The size of the ground state of a sum of two powers, from energies alone

In the continuum in three dimensions, H = −∇² + V(r) (ħ = 1, mass ½), with V(r) = r^(1/3) − 0.2/r. Without its wavefunction, bound the ground state's kinetic energy ⟨T⟩, ⟨r²⟩, ⟨1/r⟩, the probability P of r < 4, and the polarizability α, defined by the second-order shift −½αF² under a potential Fz. Each gap is relative to the middle of its interval.

Bounds are rounded outwards (lower ones down, upper ones up), and the least transition energy Δ is rounded down. Gaps and other percentages come from the printed numbers.

Validated node counts give 1.5182414 < E < 1.5182415 for the ground state, and put the lowest p level above 1.8526379. So every dipole transition costs at least Δ = 0.334396. The Thomas–Reiche–Kuhn sum Σ(Eₙ − E)|⟨n|z|0⟩|² = 1 then gives ⟨r²⟩ ≤ 3/Δ ≤ 8.9714 and ⟨T⟩ ≥ 3Δ/4 ≥ 0.25079 (Bertlmann–Martin).

For any f, the ground-state energy E(δ) of H + δf is concave in δ, with slope ⟨f⟩ at 0. So ⟨f⟩ lies between (E(δ) − E)/δ and (E − E(−δ))/δ, which need only lower bounds on E(±δ) and the upper bound on E. A numerical wavefunction was used to choose the size of δ, but any δ gives valid bounds.

For f = T, which changes the mass:
δ | E(δ) above | lower | E(−δ) above | upper | gap
0.1 | 1.54453 | 0.262 | 1.48928 | 0.290 | 10%
0.02 | 1.5236962 | 0.2727 | 1.5126809 | 0.2781 | 2.0%
0.004 | 1.5193407 | 0.2748 | 1.5171379 | 0.2759 | 0.40%

For f = r², H − δf is unbounded below, which gives no upper bound:
δ | E(δ) above | lower
0.005 | 1.558413 | 8.03
0.001 | 1.526744 | 8.50
0.0002 | 1.5199646 | 8.615

For f = 1/r:
δ | E(δ) above | lower | E(−δ) above | upper | gap
0.05 | 1.543503 | 0.505 | 1.492349 | 0.518 | 2.5%
0.01 | 1.5233437 | 0.5102 | 1.5131139 | 0.5128 | 0.51%
0.002 | 1.5192639 | 0.51120 | 1.5172179 | 0.51180 | 0.12%

For P, f is 1 inside r = 4 and 0 outside:
δ | E(δ) above | lower | E(−δ) above | upper | gap
0.05 | 1.560488 | 0.844 | 1.475106 | 0.863 | 2.2%
0.01 | 1.5267672 | 0.8525 | 1.5096802 | 0.8562 | 0.43%
0.002 | 1.5199494 | 0.85395 | 1.5165320 | 0.85475 | 0.094%

From ⟨T⟩ ≤ 0.2759, Heisenberg's inequality gives ⟨r²⟩ ≥ 2.25/⟨T⟩ ≥ 8.1551, and its Coulomb version gives ⟨1/r⟩ ≤ √⟨T⟩ ≤ 0.52527. The first is exact for a Gaussian and the second for an exponential. At the uncertified true values, ⟨T⟩ ≈ 0.27535, ⟨r²⟩ ≈ 8.6458 and ⟨1/r⟩ ≈ 0.51149, these two inequalities miss by 5.5% and 2.6%, while the sum rule misses ⟨r²⟩ by 3.8% and ⟨T⟩ by 8.9%.

Altogether 8.615 ≤ ⟨r²⟩ ≤ 8.9714. Since α = 2Σ|⟨n|z|0⟩|²/(Eₙ − E), Cauchy–Schwarz with the sum rule gives α ≥ ⟨r²⟩²/4.5 ≥ 16.4 (Kirkwood), and replacing each denominator by Δ gives α ≤ 2⟨r²⟩/(3Δ) ≤ 17.9.

The same steps for other parameters, each with its own small δ:
- V = r^(1/3) − 1/r has Δ = 0.60201 and 0.4515 ≤ ⟨T⟩ ≤ 0.5781, so 3.892 ≤ ⟨r²⟩ ≤ 4.984, which miss the uncertified 4.5072 by 14% and 11%. Concavity gives ⟨r²⟩ ≥ 4.482, so 4.46 ≤ α ≤ 5.52.
- V = r^(1/3) − 4/r has Δ = 3.4164 and 2.562 ≤ ⟨T⟩ ≤ 4.3, so 0.5232 ≤ ⟨r²⟩ ≤ 0.8782, which miss the uncertified 0.68639 by 24% and 28%. Concavity gives ⟨r²⟩ ≥ 0.6795, so 0.102 ≤ α ≤ 0.172.
- V = r^(1/3) − 15/r has Δ = 42.477 and 31.85 ≤ ⟨T⟩ ≤ 56.67, so 0.03970 ≤ ⟨r²⟩ ≤ 0.07063, which miss the uncertified 0.053100 by 25% and 33%. Concavity gives ⟨r²⟩ ≥ 0.05275, so 0.000618 ≤ α ≤ 0.00111.